A lower bound from overlapping impurity models for a C₁₂H₁₂ non-Kekulé diradical with one pentagon in the Hubbard model

The molecule is C₁₂H₁₂, with the SMILES [CH2]C=CC1=CC=CC1=CC([CH2])=C. Its 12 carbons, numbered in that order, have one π orbital each, and the 12 bonds are 1–2–…–11, 4–8 and 10–12. The Hamiltonian is H = −t Σ hᵢⱼ + U Σ nᵢ↑nᵢ↓, where hᵢⱼ = Σσ (c†ᵢσ cⱼσ + h.c.) hops along a bond. Here t = 1 and U = 1, so energies are in units of t.

We bound E₀, the lowest energy of this finite lattice model with 12 π electrons, by writing H as small impurity models plus free electrons.

Bounds are rounded outwards (lower ones down, upper ones up). Gaps and their percentages come from the printed numbers.

The Hückel levels are −2.298, −1.760, −1.471, −0.871, −0.762, 0 (twice), 0.358, 1.282, 1.559, 1.807 and 2.157, so 12 free electrons leave an open shell, with two in the two orbitals at 0. The best determinant found, with Sᶻ = 1, gives −11.532 and a Lanczos vector of spin 1 over 853,776 determinants gives E₀ ≤ −11.717. The difference, 0.185, serves as the correlation energy.

Let P be the spin-summed density matrix of free electrons at a temperature τ. For τ = 0.2, the best of seven tried for single atoms, the chemical potential is −0.03 and the occupations, each rounded from its full value, are over 1.99 (×3), 1.97, 1.95, 0.92 (×2), 0.25 and under 0.01 (×4). In P, atom i is tied to just one other orbital, its bath fᵢ ∝ Σ Pᵢⱼcⱼ over j ≠ i. Since n↑n↓ = 0.5(n − 1)² + 0.5(n − 1), we take from H, for each atom, the two-orbital piece 0.5(nᵢ − 1)² − vΣσ(c†ᵢσfᵢσ + h.c.) + a(nᵢ − 1) + b(Σσ f†ᵢσfᵢσ − 1), with fᵢ normalized. What remains has no interaction, and the lowest energies of all the parts add up to a lower bound, although the fᵢ overlap. A piece's lowest energy is taken over all electron numbers. Below, fᵢ is row i of 100P, rounded and without its smallest entries, for the first of the equivalent atoms; v, a and b are tuned; and the slack is the piece's mean in the symmetry-averaged trial state less its bound.

atoms | fᵢ ∝ | v | a | b | energy ≥ | slack
1 | 79c₂ − 23c₄ + 10c₆ + 9c₉ + 7c₇ + 6c₃ − 4c₅ − 4c₈ − 4c₁₁ − 4c₁₂ | 0.2 | −0.12 | −0.15 | −0.2220 | 0.051
2 | 79c₁ + 56c₃ − 12c₅ − 7c₈ + 6c₇ + 3c₆ − 3c₉ | 0.56 | 0.02 | −0.02 | −0.8981 | 0.014
3 | 59c₄ + 56c₂ − 16c₆ − 14c₉ − 11c₇ + 6c₁ + 6c₈ + 5c₅ + 5c₁₁ + 5c₁₂ | 0.23 | −0.12 | −0.19 | −0.2753 | 0.065
4 | 59c₃ + 56c₅ + 42c₈ − 23c₁ − 17c₇ − 9c₆ + 7c₉ − 6c₁₀ − 3c₁₁ − 3c₁₂ | 0.4 | −0.09 | −0.07 | −0.5883 | 0.026
5 | 64c₆ + 56c₄ − 16c₈ − 13c₉ − 12c₂ − 10c₇ + 5c₃ + 5c₁₁ + 5c₁₂ − 4c₁ + 4c₁₀ | 0.25 | −0.18 | −0.13 | −0.3099 | 0.069
6 | 65c₇ + 64c₅ − 18c₉ − 16c₃ + 10c₁ − 9c₄ − 9c₈ + 7c₁₁ + 7c₁₂ + 3c₂ | 0.4 | −0.09 | −0.09 | −0.5882 | 0.024
7 | 65c₆ + 53c₈ − 17c₄ − 11c₃ − 10c₅ − 9c₁₀ + 7c₁ + 6c₂ + 6c₉ − 3c₁₁ − 3c₁₂ | 0.25 | −0.17 | −0.11 | −0.3103 | 0.070
8 | 63c₉ + 53c₇ + 42c₄ − 16c₅ − 16c₁₁ − 16c₁₂ − 9c₆ − 7c₂ + 6c₃ − 4c₁ | 0.46 | −0.07 | −0.07 | −0.7034 | 0.024
9 | 63c₈ + 46c₁₀ − 18c₆ − 14c₃ − 13c₅ + 9c₁ + 7c₄ + 6c₇ + 4c₁₁ + 4c₁₂ − 3c₂ | 0.23 | −0.12 | −0.19 | −0.2753 | 0.064
10 | 62c₁₁ + 62c₁₂ + 46c₉ − 9c₇ − 6c₄ + 4c₅ | 0.84 | −0.05 | −0.07 | −1.4486 | 0.021
11, 12 | 62c₁₀ − 16c₈ + 7c₆ + 5c₃ + 5c₅ − 4c₁ + 4c₉ − 3c₄ − 3c₇ | 0.12 | −0.1 | −0.06 | −0.0970 | 0.075

The 12 pieces add up to at least −5.8134. H's one-body matrix less theirs has eigenvalues e = −1.323, −0.552, −0.452, 0.049, 0.094, 0.096, 0.097, 0.100, 0.598, 0.870, 1.266 and 1.557, and the remainder is Σ e(n − 1) over those orbitals. With 12 electrons Σ e(n − 1) is at least −6.577, so E₀ ≥ −6.577 − 5.8134 = −12.3904. The 12 pieces' slacks add up to 0.578, which is 86% of the 0.6734 between this and the upper bound.

With P unrounded, τ sets how far the baths reach. A piece can also be a bond with its baths (orthogonalized to it and each other), any one-body terms and tuned shares of U. Each bound is found and verified in about 0.2 s for atoms and 1 s for bonds, and gaps are shares of the correlation energy.

τ | neighbours' share of Σ Pᵢⱼ², i ≠ j | E₀ ≥ from 12 atoms | gap | E₀ ≥ from 12 bonds | gap
0.1 | 89% | −12.405 | 372% | −12.003 | 155%
0.2 | 91% | −12.378 | 357% | −11.986 | 145%
0.3 | 94% | −12.410 | 375% | −11.980 | 142%
0.5 | 97% | −12.504 | 425% | −11.993 | 149%
0.7 | 99% | −12.579 | 466% | −12.012 | 159%
1 | 99% | −12.659 | 509% | −12.030 | 169%
2 | 99.9% | −12.752 | 559% | −12.053 | 182%

At τ = 0.3, the 15 connected triples with their baths (up to six orbitals, 38 s) give E₀ ≥ −11.795, a gap of 42%. Without baths, the bounds and gaps are −14.273 (1382%) for atoms, −13.525 (977%) for bonds, −12.702 (532%) for triples and −12.185 (253%) for connected sets of four. At best, −11.795 ≤ E₀ ≤ −11.717. At other U, the best of those temperatures give:

U | best determinant | E₀ ≤ | τ | E₀ ≥ from atoms | gap | τ | E₀ ≥ from bonds | gap
0.5 | −12.9192 | −12.9663 | 0.2 | −13.3050 | 719% | 0.1 | −13.0886 | 260%
2 | −8.877 | −9.557 | 0.3 | −10.849 | 190% | 0.7 | −10.032 | 70%
4 | −5.255 | −6.538 | 1 | −8.478 | 151% | 1 | −7.208 | 52%
8 | −2.721 | −3.736 | 2 | −5.434 | 167% | 2 | −4.266 | 52%